An acceptor in a spherical valence band without spin–orbit coupling

The Luttinger parameters are γ₁ = 1 and γ₂ = γ₃ = −0.1. With spin-1 matrices J, in effective atomic units, H = 0.3p² + 0.3(p·J)² − 1/r. Enclose E, the second level with total angular momentum F = 3 and even parity, in the 3D continuum.

Bounds are rounded outwards (lower ones down, upper ones up), and each ε up to which W ≥ 0 is proved is rounded down. Gaps and percentages come from the printed numbers.

The bands' inverse masses are 1.2 and 0.6. The kinetic energy is ½p·Gp for a 9×9 matrix G, whose symmetric choice has eigenvalues 0, 0.9 (×5) and 1.5 (×3). The momenta commute, so 0.3iε_abc J_c can be added to G_ab for free, which makes them 0.6 (×6) and 1.8 (×3).

The kinetic energy is at least 0.3p², and the sector's second Coulomb level has n = 4, so E ≥ −1/(2·0.6·4²) ≥ −0.05209.

To prove E ≥ ε, show that H − ε has at most one negative eigenvalue. For a share t of the kinetic energy, write H − ε = [t(p² + λ²)/2 − 1/r] + W. The bracket is diagonal in the Sturmians, which are Coulomb functions with the common exponent λ and ⟨1/r⟩ = 1. Its entries are tλn − 1, with n = radial nodes + ℓ + 1, so only the first few are negative. W is a sum of squares ‖Xψ‖². Projecting each Xψ on a few Sturmians can only lower it, and leaves a finite matrix (Bazley–Fox).

Take t = 0.59, λ = 0.38 and ε = −0.0426, so that W = ½p·(G − 0.59)p + 0.000002. Drop the last term, which is positive. Let c₁ to c₈ be ψ's coefficients on (nℓ) = 3d, 4d, 5d, 5g, 6d, 6g, 7d, 7g. The bracket is nonnegative on all others, and on these it gives
  −0.3274c₁² − 0.1032c₂² + 0.121c₃² + 0.121c₄² + 0.3452c₅² + 0.3452c₆² + 0.5694c₇² + 0.5694c₈².
Projected on n ≤ 6, the term in p·(G − t)p adds
  0.1995(c₁ + 0.3845c₂ − 0.06345c₃ − 1.080c₄ − 0.1243c₅ − 0.4099c₆ − 0.06217c₇ − 0.1602c₈)²
  + 0.2210(c₂ + 0.4025c₃ + 0.05645c₄ − 0.3234c₅ − 1.066c₆ − 0.1617c₇ − 0.4166c₈)²
  + 0.2019(c₃ + 0.1402c₄ + 0.009869c₅ + 0.002144c₆ − 0.4017c₇ − 1.035c₈)²
  + 0.01598(c₄ + 0.2205c₆ − 0.04081c₈)²
  + 0.004862(c₅ + 0.2173c₆ + (2/3)c₇ + 0.5095c₈)²
  + 0.01260(c₆ + (√22/11)c₈)²
  + 0.001900(c₇)²
  + 0.01003(c₈)².
The sum has the diagonal −0.128, 0.147, 0.360, 0.374, 0.376, 0.643, 0.613, 0.843. Eliminating c₈ down to c₁ gives the pivots 0.843, 0.600, 0.626, 0.364, 0.364, 0.269, 0.019, −0.274. With only one negative pivot, E ≥ −0.0426.

Now every square is projected on n ≤ N + 1. The upper bound is Rayleigh–Ritz's on n ≤ N, with its own λ, and both are checked in interval arithmetic.
N | functions | λ | t | lower | upper | gap/binding | seconds, given λ
4 | 2 | 0.4 | 0.527 | −0.0422 | −0.0329 | 0.23 | 0.1
5 | 4 | 0.35 | 0.598 | −0.04132 | −0.0358 | 0.14 | 0.09
7 | 8 | 0.35 | 0.598 | −0.040667 | −0.04047 | 0.0049 | 0.1
9 | 12 | 0.35 | 0.598 | −0.040604 | −0.0405774 | 6.6e-4 | 0.09
12 | 18 | 0.5 | 0.32 | −0.0405871 | −0.04058541 | 4.2e-5 | 0.1
16 | 26 | 0.6 | 0.22 | −0.040585707 | −0.040585605 | 2.5e-6 | 0.1
22 | 38 | 0.8 | 0.12 | −0.0405856338 | −0.0405856258 | 2.0e-7 | 0.1
The binding energy obeys 0.0405856258 ≤ −E ≤ 0.0405856338, and relative gaps use its lower end. The earlier lower bounds fall short of the best upper one by 28% (heaviest mass) and 5.0% (the worked projection).

At N = 12 and λ = 0.5, a small t leaves more Sturmians with tλn < 1, and a large t makes W ≥ 0 fail sooner:
t | 1/(tλ) | W ≥ 0 is proved up to ε = | lower
0.03 | 66.7 | −0.00375 | none found
0.08 | 25.0 | −0.01000 | none found
0.2 | 10.0 | −0.02500 | −0.0405882
0.32 | 6.25 | −0.04000 | −0.0405871
0.45 | 4.44 | −0.05625 | −0.0563

The best Ritz function's moments (uncertified) are ⟨1/r⟩ ≈ 0.0812, ⟨r⟩ ≈ 15.9 and ⟨p²⟩ ≈ 0.121. The weights of ℓ = 2 and 4 are 0.8658 and 0.1342.

Other levels, bounded the same way:
sector | level | lower | upper | level − E ≥ | ≤
F = 1, even | 1 | −0.549691 | −0.549681 | −0.509106 | −0.509095
F = 2, odd | 1 | −0.148274 | −0.148267 | −0.107689 | −0.107681
F = 3, even | 1 | −0.069049 | −0.069047 | −0.028464 | −0.028461

Varying a factor on γ₂ and γ₃:
factor | binding at least | at most
0.3 | 0.032321 | 0.032322
0.6 | 0.034681 | 0.034682
0.9 | 0.038738 | 0.038740
1 | 0.040585 | 0.040586